An electron on a dipole of charges ±1 at a separation of 5: a lower bound from the local energy, built term by term

An electron moves around two fixed point charges on the z axis: A, of charge 1, at z = −2.5, and B, of charge −1, at z = 2.5. Its distances are a from A and b from B. E is the ground-state energy. In atomic units, without the constant Coulomb energy between A and B,
  H = −∇²/2 + V, with V = 1/b − 1/a.
A large variational calculation gives E ≈ −0.303548 (computed), and the continuum starts at 0. The task is to prove a lower bound without a basis set.

Use the prolate spheroidal coordinates λ = (a + b)/5 and μ = (a − b)/5, and let p = λ² − μ², so that λ ≥ 1, −1 ≤ μ ≤ 1 and V = 4μ/(5p). The lowest state is unique and has no nodes, so it is a function of λ and μ. With Δ = ∇²,
  |∇λ|² = 4(λ² − 1)/(25p), |∇μ|² = 4(1 − μ²)/(25p), ∇λ·∇μ = 0, Δλ = 8λ/(25p), Δμ = −8μ/(25p).

The local energy of φ = exp(−S) is
  W = Hφ/φ = V + ΔS/2 − |∇S|²/2.
For any state ψ of this form, integration by parts gives ⟨ψ|H − W|ψ⟩ = ∫|∇ψ − ψ∇φ/φ|²/2 ≥ 0, so E ≥ inf W (Barta's inequality). Here S must be finite inside the region. It may have cusps, but no kink across a surface, which would add a delta function to W. W is concave in the coefficients of S, so optimizing them is a convex problem with one constraint for each configuration, and only a few constraints are active. Adding a multiple of f to S changes W at the rate Δf/2 − ∇S·∇f. It can raise the best bound by at most its coefficient times the sum of these rates, weighted by the active constraints' Lagrange multipliers. Limits are for ε → 0⁺. Where W diverges, the constraint is that its leading coefficient is not negative, and the rates are those of that coefficient. The rates use the printed coefficients. Multipliers and optimized values are only computed. The multipliers add up to 1, apart from those where W diverges, and negligible ones are left out. “Proved” means that W ≥ the bound, with its denominators cleared, was verified rigorously for all configurations by Bernstein subdivision. Proved bounds are rounded down, and the gaps and their percentages come from the bounds and E as printed.

Start with S = αλ + βμ, for which
  W = −2α²(λ² − 1)/(25p) − 2β²(1 − μ²)/(25p) + 4αλ/(25p) + 4(5 − β)μ/(25p).
With β = 2.8 and α = 2.26, E ≥ −0.409 is proved, which leaves a gap of 0.11 to the computed E.
At the optimum, the active constraints are:
  (1) λ = 1/ε + 1, μ = 1 (far away, on the axis, on the side of B): W → −2α²/25, multiplier 0.6
  (2) λ = 1, μ = −0.84 (between A and B, 0.40 from A): W = −2β²/25 + 25α/46 + 21β/46 − 105/46, multiplier 0.4
Constraint (2) lies on λ = 1, where
  W = −2β²/25 + 4α/(25(1 − μ²)) + 4(5 − β)μ/(25(1 − μ²)).

Each new term comes from a scan of simple ones, with constants sized from the variational wave function. Every candidate in turn is added, with all the coefficients roughly optimized, and one is picked by how much of the gap it closes, with a penalty for a long Δf. The other candidates shown are sampled afterwards, favouring those that gain, but leaving out any that beat it or nearly tie. Pairs of the candidates shown are tried too, though some may be skipped. A pair is kept only if it looks clearly better than those tried that include the term picked and have no tiny coefficient. The search also tries dropping a term that it added earlier, or changing any constant in it. These tries are reported only when they are adopted.

Round 1. About 45 candidates are tried for a term γf, including these:
  f = λ/(5 + λ), Δf = 8(1 + 5λ)/(5(5 + λ)³(λ² − μ²)).
  f = μ²/λ, Δf = 8(1/λ − μ²/λ³ − 3μ²/λ)/(25p).
  f = 1/λ, Δf = −8/(25λ³p).
  f = ln(λ² + μ²), Δf = 8(2 + λ² + μ²)/(25(λ² + μ²)²).
  f = μ⁵, Δf = 8(2μ³ − 3μ⁵)/(5p).
  f = ln(λ), Δf = 4(1/λ² + 1)/(25p).
  f = μ²/(0.5 + μ²), Δf = (8(1 − 3μ²)/(0.5 + μ²) + 8(7μ⁴ − 5μ²)/(0.5 + μ²)² + 32(μ⁴ − μ⁶)/(0.5 + μ²)³)/(25p).
With all the coefficients optimized again:
  f | rates at (1), (2) | weighted sum | best γ | bound
  λ/(5 + λ) | 0, 0.075 | 0.03 | 4.3 | −0.314
  μ²/λ | 0, −0.24 | −0.096 | −0.55 | −0.370
  1/λ | 0, −0.54 | −0.22 | −0.48 | −0.332
  ln(λ² + μ²) | 0, 0.65 | 0.26 | 0.29 | −0.336
  μ⁵ | 0, −0.93 | −0.37 | −0.013 | −0.402
  ln(λ) | 0, 0.54 | 0.22 | 0.47 | −0.320
  μ²/(0.5 + μ²) | 0, −0.079 | −0.032 | −0.23 | −0.400
Keep λ/(5 + λ), so that S = αλ + βμ + γλ/(5 + λ).
With γ = 4.3, β = 2.6 and α = 1.836, E ≥ −0.3141 is proved, which leaves a gap of 0.011.
At the optimum, the active constraints are:
  (1) λ = 1.441, μ = −0.83 (1.5 from A): multiplier 0.8
  (2) λ = 1, μ = −0.83 (between A and B, 0.43 from A): multiplier 0.2

Round 2. About 40 candidates are tried for a term δf, including these:
  f = ln(5 + λ² − μ²), Δf = (16(λ² − μ² − λ⁴ + μ⁴)/(5 + λ² − μ²)² − 8(2 − 3λ² − 3μ²)/(5 + λ² − μ²))/(25p).
  f = μ⁴, Δf = 16(3μ² − 5μ⁴)/(25p).
  f = μ³, Δf = 24(μ − 2μ³)/(25p).
  f = ln(1.5 − μ), Δf = (8μ/(1.5 − μ) − 4(1 − μ²)/(1.5 − μ)²)/(25p).
One more from the sample is left out, because its weighted sum of rates is unreliable.
With all the coefficients optimized again:
  f | rates at (1), (2) | weighted sum | best δ | bound
  ln(5 + λ² − μ²) | −0.056, 0.16 | −0.013 | −0.17 | −0.3114
  μ⁴ | 0.14, 0.64 | 0.24 | 0.026 | −0.3083
  μ³ | −0.084, −0.38 | −0.14 | −0.049 | −0.3072
  ln(1.5 − μ) | −0.0044, −0.019 | −0.0073 | −1.7 | −0.3043
Keep ln(1.5 − μ), so that S = αλ + βμ + γλ/(5 + λ) + δ ln(1.5 − μ).
With δ = −1.7, γ = 4.3, β = 1.9173 and α = 1.8055, E ≥ −0.30431 is proved, which leaves a gap of 0.00076.
At the optimum, the active constraints are:
  (1) λ = 1.448, μ = −0.64 (2.0 from A): multiplier 0.97
  (2) λ = 1, μ = −0.64 (between A and B, 0.90 from A): multiplier 0.03
  (3) λ = 1, μ = ε − 1 (at A): εW → 2α/25 + 2β/25 + γ/90 − 4δ/125 − 2/5, multiplier 1.2

Round 3. About 30 candidates are tried for a term ηf, including these:
  f = ln(2 + λ − μ), Δf = (8(λ + μ)/(2 + λ − μ) + 4(μ² − λ²)/(2 + λ − μ)²)/(25p).
  f = λ/(0.5 + λ), Δf = 16(2 + λ)/(25(1 + 2λ)³(λ² − μ²)).
  f = 1/λ.
  f = μ⁵.
One more from the sample is left out, because its weighted sum of rates is unreliable.
With all the coefficients optimized again:
  f | rates at (1), (2), (3) | weighted sum | best η | bound
  ln(2 + λ − μ) | −0.0080, 0.14, 0 | −0.0036 | no gain (meaning under about 1% of what is left to gain)
  λ/(0.5 + λ) | −0.021, 0.060, 0.018 | 0.0030 | 0.27 | −0.30372
  1/λ | 0.084, −0.27, −0.08 | −0.023 | −0.032 | −0.30376
  μ⁵ | −0.22, −0.64, 0.4 | 0.25 | 0.00040 | −0.30422
Keep λ/(0.5 + λ), so that S = αλ + βμ + γλ/(5 + λ) + δ ln(1.5 − μ) + ηλ/(0.5 + λ).
With η = 0.27, δ = −1.7, γ = 2.9, β = 1.9162 and α = 1.9414, E ≥ −0.303725 is proved, which leaves a gap of 0.00018.
At the optimum, the active constraints are:
  (1) λ = 1.114, μ = −0.64 (1.2 from A): multiplier 0.42
  (2) λ = 1.682, μ = −0.64 (2.6 from A): multiplier 0.29
  (3) λ = 1.7, μ = −1 (on the axis, 1.8 from A): multiplier 0.18
  (4) λ = 1.11, μ = −1 (on the axis, 0.28 from A): multiplier 0.11

Round 4. About 30 candidates are tried for a term ζf, including these:
  f = ln(2 − μ²), Δf = (8(3μ² − 1)/(2 − μ²) + 16(μ⁴ − μ²)/(2 − μ²)²)/(25p).
  f = μ³.
  f = ln(0.2 + λ + μ), Δf = (8(λ − μ)/(0.2 + λ + μ) + 4(μ² − λ²)/(0.2 + λ + μ)²)/(25p).
  f = ln(0.5 + μ²), Δf = (8(1 − 3μ²)/(0.5 + μ²) + 16(μ⁴ − μ²)/(0.5 + μ²)²)/(25p).
With all the coefficients optimized again:
  f | rates at (1), (2), (3), (4) | weighted sum | best ζ | bound
  ln(2 − μ²) | −0.26, −0.088, 0.17, 1.4 | 0.050 | 0.0016 | −0.303661
  μ³ | −0.45, −0.15, 0.25, 2.1 | 0.044 | 0.0019 | −0.303635
  ln(0.2 + λ + μ) | −0.296, −0.237, −0.252, 2.63 | 0.051 | no gain
  ln(0.5 + μ²) | 0.27, 0.094, −0.11, −0.92 | 0.020 | 0.0072 | −0.303625
Keep ln(0.5 + μ²), so that S = αλ + βμ + γλ/(5 + λ) + δ ln(1.5 − μ) + ηλ/(0.5 + λ) + ζ ln(0.5 + μ²).
With ζ = 0.0072, η = 0.27, δ = −1.722, γ = 2.9, β = 1.9173 and α = 1.94112, E ≥ −0.303629 is proved, which leaves a gap of 0.000081.

In all, S = 1.94112λ + 1.9173μ + 2.9λ/(5 + λ) − 1.722 ln(1.5 − μ) + 0.27λ/(0.5 + λ) + 0.0072 ln(0.5 + μ²)
gives E ≥ −0.303629. The gap is 0.077% of the first one, and 0.027% of the binding energy. Optimized, all the terms give −0.303625, and leaving out one that was added earlier would give:
  without λ/(5 + λ): −0.3161
  without ln(1.5 − μ): −0.3100
  without λ/(0.5 + λ): −0.30419